Necessary and sufficient conditions for the finite-range well r⁶ to bind

In the continuum in three dimensions, H = −∇² − g v(r) (ħ = 1, mass ½), with v(r) = r⁶ for r < 1 and v = 0 beyond. For angular momenta ℓ = 0, 1, 2, 3, 4, 6 and 15, bound the coupling at which the first bound state appears.

Bounds and their coefficients are rounded outwards (lower bounds down, sufficient couplings up). The table of lower bounds and the errors come from the printed numbers.

With t = ln r and λ = ℓ + ½, a sector binds exactly when some w(t), which stands for √r times the radial function, has ∫(w′² + λ²w²) dt < g∫q w² dt, where q = r²v. Hölder's inequality and the sharp Sobolev inequality on the line then require g^p I(p) ≥ C(2λ)^(2p−1), with I(p) = ∫q^p dt and C = p^p Γ(p)²/((p − 1)^(p−1) Γ(2p)) (Glaser–Martin–Grosse–Thirring). p = 1 is Bargmann's condition.

I(1) = ∫₀¹ r⁷ dr = 1/8 = 0.125, so g ≥ 16λ
I(5/4) ≈ 0.100000, so g ≥ 16.269λ^(6/5)
I(3/2) ≈ 0.0833333, so g ≥ 13.385λ^(4/3)
I(2) = ∫₀¹ r¹⁵ dr = 1/16 = 0.0625, so g ≥ 9.2376λ^(3/2)
I(3) = ∫₀¹ r²³ dr = 1/24 ≈ 0.0416667, so g ≥ 5.5699λ^(5/3)
I(4) = ∫₀¹ r³¹ dr = 1/32 = 0.03125, so g ≥ 4.0810λ^(7/4)
I(6) = ∫₀¹ r⁴⁷ dr = 1/48 ≈ 0.0208333, so g ≥ 2.8442λ^(11/6)
p → ∞ is Hardy's bound. q peaks at r = 1, and q ≤ 1 gives g ≥ λ².

The resulting lower bounds on g are:
ℓ | p = 1 | 5/4 | 3/2 | 2 | 3 | 4 | 6 | ∞
0 | 8.00 | 7.08 | 5.31 | 3.26 | 1.75 | 1.21 | 0.798 | 0.250
1 | 24.0 | 26.4 | 22.9 | 16.9 | 10.9 | 8.29 | 5.98 | 2.25
2 | 40.0 | 48.8 | 45.4 | 36.5 | 25.6 | 20.2 | 15.2 | 6.25
3 | 56.0 | 73.1 | 71.1 | 60.4 | 44.9 | 36.5 | 28.2 | 12.2
4 | 72.0 | 98.9 | 99.4 | 88.1 | 68.3 | 56.7 | 44.8 | 20.2
6 | 104 | 153 | 162 | 153 | 126 | 107 | 87.9 | 42.2
15 | 248 | 436 | 517 | 563 | 536 | 494 | 432 | 240

Martin's s-wave condition is g² ∫v dr ∫r²v dr ≥ 1. Here ∫v dr = 1/7 ≈ 0.142857 and ∫r²v dr = 1/9 ≈ 0.111111, so g ≥ 7.93.

Any trial w gives a sufficient coupling, the left side's integral over the right's. Calogero's has a kink at r = R, and the Sobolev optimizers are smooth.
ℓ = 0: √min(r/R, R/r) with R = 0.92 gives 1/0.11514, or 8.69. √sech(ln(r/0.89)) gives (3π/8)/0.124071, or 9.50.
ℓ = 1: min(r/R, R/r)^(3/2) with R = 0.93 gives 3/0.099826, or 30.1. √sech(3 ln(r/0.9)) gives (9π/8)/0.118496, or 29.9.
ℓ = 2: min(r/R, R/r)^(5/2) with R = 0.94 gives 5/0.088335, or 56.7. √sech(5 ln(r/0.91)) gives (15π/8)/0.111235, or 53.0.
ℓ = 3: min(r/R, R/r)^(7/2) with R = 0.94 gives 7/0.079547, or 88.0. √sech(7 ln(r/0.92)) gives (21π/8)/0.103963, or 79.4.
ℓ = 4: min(r/R, R/r)^(9/2) with R = 0.95 gives 9/0.072196, or 125. √sech(9 ln(r/0.92)) gives (27π/8)/0.0973196, or 109.0.
ℓ = 6: min(r/R, R/r)^(13/2) with R = 0.95 gives 13/0.061607, or 212. √sech(13 ln(r/0.93)) gives (39π/8)/0.0858563, or 178.4.
ℓ = 15: min(r/R, R/r)^(31/2) with R = 0.96 gives 31/0.037597, or 825. sech(31 ln(r/0.95)/2) gives (124/3)/0.0654521, or 632.

A validated node count gives the true thresholds, and relative errors are measured from the middle of its interval. The table has them for the better upper bound and for the best finite p above. Its last columns share out the latter's loss, unless that is negligible, between the two inequalities, in the true state (uncertified).
ℓ | between | upper bound's error | p | its error | Hölder's share | Sobolev's
0 | 8.490 and 8.491 | 2.3% | 1 | 5.8% | 62% | 38%
1 | 28.26 and 28.27 | 5.8% | 5/4 | 6.6% | 89% | 11%
2 | 51.53 and 51.54 | 2.8% | 5/4 | 5.3% | 90% | 10%
3 | 78.07 and 78.08 | 1.7% | 5/4 | 6.4% | 85% | 15%
4 | 107.75 and 107.76 | 1.2% | 3/2 | 7.8% | 90% | 10%
6 | 176.09 and 176.10 | 1.3% | 3/2 | 8.0% | 87% | 13%
15 | 620.3 and 620.4 | 1.9% | 2 | 9.2% | 86% | 14%